Ten spin-polarized electrons on Haldane's sphere at 2l = 28 with Coulomb repulsion

N = 10 spin-polarized electrons share the 29 orbitals of one Landau level on a sphere, a finite shell with l = 14. That is one flux quantum above the value 2l = (5/2) N + 2 of the conjugate Read–Rezayi ν = 2/5 state. With n_m the number of pairs of angular momentum 2l − m (m odd), and Haldane's pseudopotentials V_m as coefficients,
H = 0.4619 n₁ + 0.2939 n₃ + 0.2359 n₅ + 0.2047 n₇ + 0.185 n₉ + 0.1713 n₁₁ + 0.1614 n₁₃ + 0.154 n₁₅ + 0.1483 n₁₇ + 0.144 n₁₉ + 0.1408 n₂₁ + 0.1385 n₂₃ + 0.137 n₂₅ + 0.1361 n₂₇.
These are the rounded values for 1/r (in units of e²/εℓ) in the n = 0 Landau level, with r the chord in magnetic lengths ℓ and radius √14. There is no neutralizing background. Bound the ground-state energy E.

Bounds are rounded outwards (lower ones down, upper ones up), and the certificate's constant down. Gaps come from the printed numbers, and the shares of the excess are rounded to sum to 100%.

The 14 numbers n_m ≥ 0 sum to 45. Spread evenly over the pair states they give 10.397, the mean energy of all 2.0×10⁷ states. The occupations 10000001111100000000001111000 of the L_z orbitals give E ≤ 9.538. An unrestricted determinant (0.2 s) gives E ≤ 9.350. The best vector in 360,002 occupation states (47 s) gives E ≤ 9.128. Gaps to the best upper bound are given as shares of the 1.269 gained below that mean.

Minimizing ⟨H⟩ over mean n_m, under conditions that every state obeys, bounds E from below. The rank-k density multipole has the square G_k = 10 + 2 Σ R_k(m) n_m ≥ 0, where the 6j symbol in R_k(m) = 29(−1)^m{14 14 28−m; 14 14 k} makes it a polynomial in x = (28 − m)(29 − m)/420 − 1: R₁ = x, R₂ = (420 x² + x − 140)/279.
With G₁ alone, the minimum 8.269 has n₉ ≈ 40.95 and n₁₁ = 150/37, where R₁ ≈ −0.095, −0.271 and G₁ = 0. Dually, with rounded multipliers, every V_m ≥ 0.1924 + 0.0778 R₁, and Σ R_k n_m ≥ −5, so E ≥ 45·0.1924 − 5·0.0778 ≥ 8.269.
With G₁ and G₂ alone, the minimum 8.789 has n₅ ≈ 9.75, n₇ ≈ 24.67 and n₂₇ ≈ 10.58, where R₂ ≈ −0.352, −0.486, 0.986 and G₁ = G₂ = 0. Dually, again with rounded multipliers, every V_m ≥ 0.2132 + 0.1192 R₁ + 0.0421 R₂, so E ≥ 45·0.2132 − 5·0.1613 ≥ 8.787.
With G₁, …, G₃ alone, the minimum 8.985 has n₃ ≈ 1.65, n₅ ≈ 23.44, n₁₅ ≈ 3.23 and n₁₇ ≈ 16.68, where R₃ ≈ −0.412, −0.401, 0.399, 0.227 and G₁ = G₂ = G₃ = 0.
With G₁, …, G₄ alone, the minimum 9.011 has n₃ ≈ 3.08, n₅ ≈ 20.80, n₁₅ ≈ 17.43, n₁₇ ≈ 1.03 and n₂₇ ≈ 2.65, where R₄ ≈ −0.376, 0.031, −0.378, −0.426, 0.952 and G₁ = G₂ = G₃ = G₄ = 0.
Each row gives the bound, and the multipole that its minimum violates most, both from unrounded n_m.
conditions | E ≥ | gap | worst multipole | time
G_k, k ≤ 1 | 8.269 | 68% | G₂ = −33 | <1 ms
G_k, k ≤ 2 | 8.789 | 27% | G₃ = −26 | 1 ms
G_k, k ≤ 3 | 8.985 | 11% | G₁₅ = −12 | 2 ms
G_k, k ≤ 4 | 9.011 | 9.2% | G₇ = −10 | 2 ms
G_k, k ≤ 5 | 9.011 | 9.2% | G₇ = −10 | 3 ms
G_k, k ≤ 6 | 9.011 | 9.2% | G₇ = −10 | 3 ms
G_k, k ≤ 8 | 9.013 | 9.1% | G₁₅ = −4.6 | 4 ms
G_k, k ≤ 10 | 9.013 | 9.1% | G₁₅ = −4.6 | 6 ms
G_k, k ≤ 12 | 9.013 | 9.1% | G₁₅ = −4.6 | 8 ms
G_k, k ≤ 16 | 9.016 | 8.8% | all ≥ 0 | 20 ms
Onsager's choice, subtracting the potential's own multipole expansion, gives 6.955 (gap 171%).

A rounded certificate for the full linear program subtracts
0.0751 G₁ + 0.0396 G₂ + 0.0156 G₃ + 0.0031 G₄ + 0.0006 G₇ + 0.001 G₁₄ + 0.0011 G₁₅ + 0.0012 G₁₆
from H, leaving the constant −1.37300 and pair energies ≥ 0.23079. So E ≥ 45·0.23079 − 1.37300 ≥ 9.012. The best trial state's excess of 0.116 over that sits, by unrounded values, in G₃ (26%), G₂ (18%), G₄ (16%), G₁ (9%), G₇ (7%) and G₁₆ (6%), with the other 18% in smaller terms. The unrounded certificate, which isn't printed, proves the stronger 9.016.

For cubic O, O†O + OO† has no three-body part, so it constrains the n_m too. Its positivity for O = a†a†a† (T1: 37 blocks up to 5×5, 60 ms) leaves the bound as it is. Adding O = a†a†a (T2: 41 blocks up to 14×14, 0.3 s) gives 9.084 (gap 3.5%). In all, 9.084 ≤ E ≤ 9.128, with the lower bound from the run with T2, whose own certificate isn't printed.

The mean n_m for m ≤ 19 at each optimum, and the structure factor from all the unrounded n_m (uncertified):
m | x | spread evenly | linear program | + T1, T2 | best trial
1 | 0.80 | 6.10 | 0 | 0.00 | 0.03
3 | 0.55 | 5.65 | 3.64 | 7.87 | 9.05
5 | 0.31 | 5.21 | 18.90 | 8.75 | 6.95
7 | 0.10 | 4.77 | 1.60 | 5.20 | 4.67
9 | −0.10 | 4.32 | 0 | 3.24 | 3.94
11 | −0.27 | 3.88 | 0 | 2.98 | 3.84
13 | −0.43 | 3.44 | 3.22 | 3.39 | 3.74
15 | −0.57 | 2.99 | 10.76 | 3.59 | 3.42
17 | −0.69 | 2.55 | 2.34 | 3.43 | 2.89
19 | −0.79 | 2.11 | 1.27 | 2.72 | 2.31
G_k/10 for k = 1, …, 12, linear program: 0, 0, 0, 0, 2.47, 2.47, 0, 0.02, 1.30, 0.78, 1.99, 1.45.
+ T1, T2: 0.00, 0.02, 0.12, 0.51, 1.68, 1.44, 1.13, 1.00, 0.93, 0.87, 0.77, 0.65.
Best trial: 0.01, 0.05, 0.19, 0.58, 1.28, 1.52, 1.34, 1.11, 0.91, 0.75, 0.63, 0.55.

Adding ⟨H⟩ ≤ 9.128 and extremizing each quantity proves that every ground state has ⟨n₁⟩ ≤ 0.53, 6.28 ≤ ⟨n₃⟩ ≤ 10.44, 6.88 ≤ ⟨G₆⟩ ≤ 27.34 and G₁ ≤ 0.594. As L(L + 1) = 210 G₁, its angular momentum is L ≤ 10, out of a possible 95.